The best shape of cluster for the spinless t–V model on the maple-leaf lattice at n = 1/2

Spinless fermions move on an infinite two-dimensional lattice with sites A, B, C, D, E and F in each cell. Each cell's bonds, with the far end's cell offset in brackets, are of three types:
  α: A–B, A–F, B–C, C–D, D–E, E–F
  β: A–D(1,0), B–E(0,1), F–C(1,−1)
  γ: A–E(1,0), B–D(1,0), B–F(0,1), C–E(0,1), A–C(1,−1), F–D(1,−1)
Each site has five bonds.

  H = Σ_bonds [−t T_ij + V q_i q_j],

with T_ij = c†_i c_j + h.c. and q_i = n_i − ½. Here t = 1 and V = −0.5. There are n = 1/2 fermions per site, or 3 per cell, and e is the ground-state energy per site.

Which of these clusters of seven sites gives the highest lower bound on e? Sites are named by position, so B10 is site B of cell (1,0).
  (a) A01 B01 D02 E02 A10 B10 E11
  (b) A00 B00 F00 D01 E01 E10 F10
  (c) A01 B01 F01 F02 D10 C11 E12
  (d) A00 B00 C00 D00 E00 C10 D10
  (e) A01 B01 E01 F01 F02 C10 C11
  (f) A00 B00 C00 A01 E01 F01 D10
  (g) A00 B00 C00 E01 F01 D10 E10
  (h) A00 B00 C00 E01 F01 C10 D10
  (i) A01 B01 F01 F02 C10 D11 E11

Bounds are rounded outwards (lower ones down, upper ones up). Gaps come from the printed numbers.

Averaging a ground state over the lattice's symmetries keeps its energy and gives equivalent terms equal means. All sites are equivalent. So if a cluster operator h has the same total coefficient, for each type of term, as one cell of H − μ Σ q_i, then 6e = ⟨h⟩, which is at least the lowest level λ of h over all sectors of particle number. Each bound has its own best μ, and a cluster's means refer to a mixture of the lowest states of h with the right density. A cell has six α bonds, three β bonds and six γ bonds, so with the sites numbered as listed, equal weights are:
cluster | bonds | shape | weight of a bond (α, β, γ) | of a site
(a) | α 12 34 56, β 24 67, γ 17 | path | 2, 3/2, 6 | 6/7
(b) | α 12 13 45 67, β 25, γ 16 | tree | 3/2, 3, 6 | 6/7
(c) | α 12 13, β 46, γ 24 35 67 | path | 3, 3, 2 | 6/7
(d) | α 12 23 34 45 67, β 17, γ 27 | triangle, four dangling sites | 6/5, 3, 6 | 6/7
(e) | α 12 14 34, β 46 57, γ 16 25 | triangle, four dangling sites | 2, 3/2, 3 | 6/7
(f) | α 12 23 46 56, β 17 25, γ 26 27 35 67 | four triangles, one dangling site | 3/2, 3/2, 3/2 | 6/7
(g) | α 12 23 45 67, β 16 24, γ 17 25 26 34 56 | five triangles | 3/2, 3/2, 6/5 | 6/7
(h) | α 12 23 45 67, β 17 24 56, γ 25 27 34 57 | five triangles | 3/2, 1, 3/2 | 6/7
(i) | α 12 13 67, β 16 35, γ 15 17 24 26 46 57 | five triangles | 2, 3/2, 1 | 6/7

Upper bounds come from trial states. Uncorrelated sites, filled at random, have energy 0. A Hartree–Fock state with about equal densities on all sites gives e ≤ −0.8747. Separate strips holding 9/10 of the bonds, in matrix-product states of bond dimension 50, give e ≤ −0.8096. A gap is the distance from a lower bound to −0.8747, relative to the energy 0.8747 gained over the uncorrelated sites.

Each bound is at its best μ. N lists the particle numbers in one optimal mixture, with uncertified probabilities.
cluster | equal weights | optimized weights | gap | N | seconds
(a) | −1.6417 | −1.5352 | 76% | 3 (0.50), 4 (0.50) | 0.2
(b) | −1.5480 | −1.5050 | 72% | 2 (0.04), 3 (0.46), 4 (0.46), 5 (0.04) | 0.2
(c) | −1.5279 | −1.5082 | 72% | 3 (0.50), 4 (0.50) | 0.1
(d) | −1.4291 | −1.2299 | 41% | 2 (0.251), 3 (0.155), 4 (0.434), 5 (0.159), others (0.001) | 0.3
(e) | −1.4281 | −1.2291 | 41% | 2 (0.09), 3 (0.50), 4 (0.30), 5 (0.04), 6 (0.07) | 0.3
(f) | −1.1272 | −1.0441 | 19% | 3 (0.536), 4 (0.428), 5 (0.036) | 0.4
(g) | −1.0577 | −0.9960 | 14% | 2 (0.053), 3 (0.463), 4 (0.415), 5 (0.069) | 0.2
(h) | −1.0817 | −1.0274 | 17% | 2 (0.02), 3 (0.50), 4 (0.44), 5 (0.04) | 0.3
(i) | −1.1158 | −1.0261 | 17% | 2 (0.02), 3 (0.46), 4 (0.52) | 0.3

Cluster (g) is best either way. Here a cluster with more bonds always gives the better optimized bound.

The weights of (a), at μ = 0, round to
  h = −4.81 T_12 − 0.5 T_34 − 0.69 T_56 − 1.2 T_24 − 1.8 T_67 − 6 T_17 − 2.3 q_1 q_2 − 0.28 q_3 q_4 − 0.42 q_5 q_6 − 0.63 q_2 q_4 − 0.87 q_6 q_7 − 3 q_1 q_7.
With 0, 1, 2, … fermions the lowest levels are about −1.88, −7.60, −8.80, −9.211, −9.211, −8.80, −7.60, −1.88. The proved minimum gives e ≥ −9.2108/6 ≥ −1.5352.

The weights of (i), at μ = 0.48, round to
  h = −3.05 T_12 − 2.38 T_13 − 0.57 T_67 − 2.64 T_16 − 0.36 T_35 − 1.49 T_15 − 1.9 T_17 − 0.54 T_24 − 1.12 T_26 − 0.69 T_46 − 0.26 T_57 − 1.24 q_1 q_2 − 1.51 q_1 q_3 − 0.25 q_6 q_7 − 1.46 q_1 q_6 − 0.04 q_3 q_5 − 1.11 q_1 q_5 − 1.47 q_1 q_7 − 0.01 q_2 q_4 − 0.28 q_2 q_6 − 0.1 q_4 q_6 − 0.03 q_5 q_7 − 1.06 q_1 − 0.62 q_2 − 0.1 q_3 − 0.12 q_4 − 0.28 q_5 − 0.9 q_6 + 0.2 q_7.
The levels are about −0.44, −5.19, −6.162, −6.158, −6.155, −6.01, −5.54, −3.32. The proved minimum gives e ≥ −6.1621/6 ≥ −1.0271. A separate certificate, not shown, has less rounded coefficients, and its own minimum over all particle numbers gives −1.0261.

For (g), at μ = 0.81, h is the sum over rows of the coefficient times the average of the operators.
operators | equal share | mean at equal shares (uncertified) | optimized coefficient, rounded
T_ij on α bonds, total −6:
  T_12 | 1/4 | 0.49 | −2.42
  T_23 | 1/4 | 0.53 | −1.69
  T_45 | 1/4 | 0.58 | −0.65
  T_67 | 1/4 | 0.52 | −1.24
T_ij on β bonds, total −3:
  T_16 | 1/2 | 0.53 | −1.47
  T_24 | 1/2 | 0.39 | −1.53
T_ij on γ bonds, total −6:
  T_17 | 1/5 | 0.36 | −1.2
  T_25 | 1/5 | 0.23 | −1.64
  T_26 | 1/5 | 0.26 | −2.27
  T_34 | 1/5 | 0.51 | −0.55
  T_56 | 1/5 | 0.47 | −0.34
q_i q_j on α bonds, total −3:
  q_1 q_2 | 1/4 | −0.05 | −1.4
  q_2 q_3 | 1/4 | −0.07 | −1.55
  q_4 q_5 | 1/4 | −0.09 | −0.05
  q_6 q_7 | 1/4 | −0.07 | 0
q_i q_j on β bonds, total −1.5:
  q_1 q_6 | 1/2 | −0.06 | −0.46
  q_2 q_4 | 1/2 | −0.03 | −1.04
q_i q_j on γ bonds, total −3:
  q_1 q_7 | 1/5 | −0.03 | 0.05
  q_2 q_5 | 1/5 | −0.02 | −1.41
  q_2 q_6 | 1/5 | −0.01 | −1.32
  q_3 q_4 | 1/5 | −0.07 | 0.03
  q_5 q_6 | 1/5 | −0.06 | −0.35
q_i, total −4.86:
  q_1 | 1/7 | −0.05 | −1.21
  q_2 | 1/7 | −0.07 | −1.14
  q_3 | 1/7 | 0.09 | −0.07
  q_4 | 1/7 | −0.06 | −0.55
  q_5 | 1/7 | 0.12 | −0.06
  q_6 | 1/7 | −0.09 | −1.38
  q_7 | 1/7 | 0.06 | −0.45
The levels are about 0.55, −4.17, −5.969, −5.976, −5.976, −5.980, −5.61, −4.31. The proved minimum gives e ≥ −5.9801/6 ≥ −0.9967. A separate certificate with less rounded coefficients gives −0.9960. Equal weights let ⟨T_34⟩ exceed ⟨T_25⟩ by 0.28, and the optimum brings both to about 0.38.

The gap 0.1213 of (g) splits among the terms of H by the difference of their uncertified means:
term | coefficient per site | mean in the bound | in the best trial state | part of the gap
T_ij on α bonds | −1 | 0.4624 | 0.4109 | 0.052
T_ij on β bonds | −0.5 | 0.3988 | 0.4341 | −0.018
T_ij on γ bonds | −1 | 0.3815 | 0.2902 | 0.091
q_i q_j on α bonds | −0.5 | −0.0468 | −0.0422 | −0.002
q_i q_j on β bonds | −0.25 | −0.0336 | −0.0471 | 0.003
q_i q_j on γ bonds | −0.5 | −0.0311 | −0.0211 | −0.005

Two shapes can share H, each adding its own λ. Pairing (g) with (a), (b), (c), (d), (e), (f), (h) or (i) gains nothing at this precision.

Result: −0.9960 ≤ e ≤ −0.8747, a gap of 14%. The lower bound comes from the separate certificate for cluster (g).

With V tripled, the optimized bounds become (a) −1.3191, (b) −1.2545, (c) −1.3116, (d) −1.1329, (e) −1.1500, (f) −1.0424, (g) −1.0417, (h) −1.0417 and (i) −1.0417, so now (g), (h) and (i) tie for best.